The order of the levels of a Coulomb-plus-square-root potential for bottom–charm mesons

In the continuum in three dimensions, H = −0.4∇² + V(r), in GeV and GeV⁻¹, for a reduced mass of 1.25, with V(r) = −0.35/r + 0.7√r. A level's label starts with its number of radial nodes plus one. In what order do the lowest levels come, and how short a proof does each step have?

Bounds are rounded outwards (lower ones down, upper ones up), and each staircase's heights away from the curve that it bounds, sometimes with an extra margin. Gaps between levels come from the printed numbers.

At a fixed energy ε, w = √r times the radial function obeys w″ = Qw in the variable ln r, with Q = (ℓ + ½)² + 2.5r²(V − ε). By Sturm's theorem its zeros count the sector's levels below ε, and raising Q can only remove zeros. So a staircase above Q can prove that one level is below ε, and a staircase below Q that the next is above. The table lists consecutive levels from a validated integration, with the running number of states, not counting spin. It then gives the uncertified kinetic energy, the gap to the next level, between the middles of their intervals and relative to the lower one's kinetic energy, a separating ε, and the fewest steps found for the two staircases, with at most 60 each and round radii.

level | E between | states | ⟨T⟩ | gap | ε | steps
1s | 0.8564 and 0.8565 | 1 | 0.370 | 116% | 1.1 | 6 + 3
1p | 1.2864 and 1.2865 | 4 | 0.355 | 41% | 1.36 | 10 + 16
2s | 1.4309 and 1.4310 | 5 | 0.391 | 32% | 1.52 | 16 + 10
1d | 1.5550 and 1.5551 | 10 | 0.378 | 32% | 1.59 | 15 + 9
2p | 1.6751 and 1.6752 | 13 | 0.404 | 22% | 1.74 | 16 + 12
1f | 1.7640 and 1.7641 | 20 | 0.405 | 5.8% | – | none found
3s | 1.7875 and 1.7876 | 21 | 0.434 | 18% | 1.83 | 41 + 19
2d | 1.8666 and 1.8667 | 26 | 0.426 | 17% | 1.92 | 16 + 13
1g | 1.9397 and 1.9398 | 35 | 0.431 | – | – | –

Two of these pairs of staircases are written out below. On a step of height ±k², let a be k times its length in ln r. Then y = w′/w becomes k(y + k tanh a)/(k + y tanh a) for +k², and k(y − k tan a)/(k + y tan a) for −k². A finite first step starts w at y = k, and the last step adds a zero if it's entered with y < −k. A wall is an infinitely high step, which starts w at zero or ends the count. Each row gives the radius where a step ends, its height (proved in interval arithmetic), a, the new y and the zeros so far. The proof itself uses unrounded a and y.

For 1p < 1.36, Q = 2.25 − 0.875r − 3.4r² + 1.75r^(5/2), and a staircase above Q must give at least one zero:
r | height | a | y | zeros
0.7 | 2.26 | – | 1.503 | 0
1.05 | 0.69 | 0.3368 | 1.117 | 0
1.35 | −0.44 | 0.1667 | 0.7833 | 0
1.65 | −1.42 | 0.2391 | 0.4247 | 0
2.05 | −2.33 | 0.3313 | −0.09162 | 0
3.2 | −3.3 | 0.8089 | −2.107 | 0
3.8 | −0.91 | 0.1639 | −3.569 | 0
4.6 | 5.71 | 0.4565 | −7.044 | 0
6.4 | 38.73 | 2.055 | 10.72 | 1
∞ | wall | – | – | 1

For 2s > 1.36, Q = 0.25 − 0.875r − 3.4r² + 1.75r^(5/2), and a staircase below Q must give at most one zero:
r | height | a | y | zeros
0.073 | 0.17 | – | 0.4123 | 0
0.16 | 0.04 | 0.1569 | 0.3357 | 0
0.245 | −0.12 | 0.1476 | 0.2484 | 0
0.33 | −0.3 | 0.1631 | 0.1473 | 0
0.44 | −0.57 | 0.2172 | −0.01854 | 0
0.54 | −0.84 | 0.1877 | −0.1934 | 0
0.67 | −1.22 | 0.2383 | −0.4821 | 0
0.81 | −1.66 | 0.2445 | −0.8863 | 0
1 | −2.28 | 0.3182 | −1.715 | 0
1.3 | −3.27 | 0.4744 | −5.155 | 0
3.4 | −5.94 | 2.343 | −0.8368 | 1
3.9 | −4.73 | 0.2984 | −1.708 | 1
4.4 | −2.32 | 0.1837 | −2.515 | 1
5 | 1.64 | 0.1637 | −3.386 | 1
6 | 8.7 | 0.5378 | −4.442 | 1
∞ | 26.91 | – | k ≈ 5.187 | 1

For 1d < 1.59, Q = 0.025(250 − 35r − 159r² + 70r^(5/2)), and a staircase above Q must give at least one zero:
r | height | a | y | zeros
1.1 | 6.26 | – | 2.502 | 0
1.55 | 2.7 | 0.5635 | 1.880 | 0
1.85 | 0.58 | 0.1347 | 1.489 | 0
2.15 | −0.82 | 0.1361 | 1.114 | 0
2.45 | −2.14 | 0.1911 | 0.7246 | 0
2.75 | −3.31 | 0.2102 | 0.3102 | 0
3.1 | −4.27 | 0.2476 | −0.2043 | 0
3.9 | −5.05 | 0.5159 | −1.559 | 0
4.3 | −3.91 | 0.1931 | −2.300 | 0
4.7 | −1.86 | 0.1213 | −3.105 | 0
5.1 | 1.2 | 0.08947 | −4.026 | 0
5.6 | 6.57 | 0.2397 | −5.428 | 0
6.4 | 19.18 | 0.5848 | −8.982 | 0
8.1 | 65.14 | 1.901 | 19.65 | 1
∞ | wall | – | – | 1

For 2p > 1.59, Q = 0.025(90 − 35r − 159r² + 70r^(5/2)), and a staircase below Q must give at most one zero:
r | height | a | y | zeros
0.6 | 0.78 | – | 0.8832 | 0
0.92 | −0.5 | 0.3022 | 0.4770 | 0
1.2 | −1.77 | 0.3535 | −0.01233 | 0
1.5 | −3.19 | 0.3985 | −0.7666 | 0
1.95 | −5.28 | 0.6029 | −3.048 | 0
4.7 | −9.41 | 2.699 | −1.083 | 1
5.5 | −5.87 | 0.3808 | −2.500 | 1
6.5 | 1.34 | 0.1934 | −3.880 | 1
∞ | 17.12 | – | k ≈ 4.138 | 1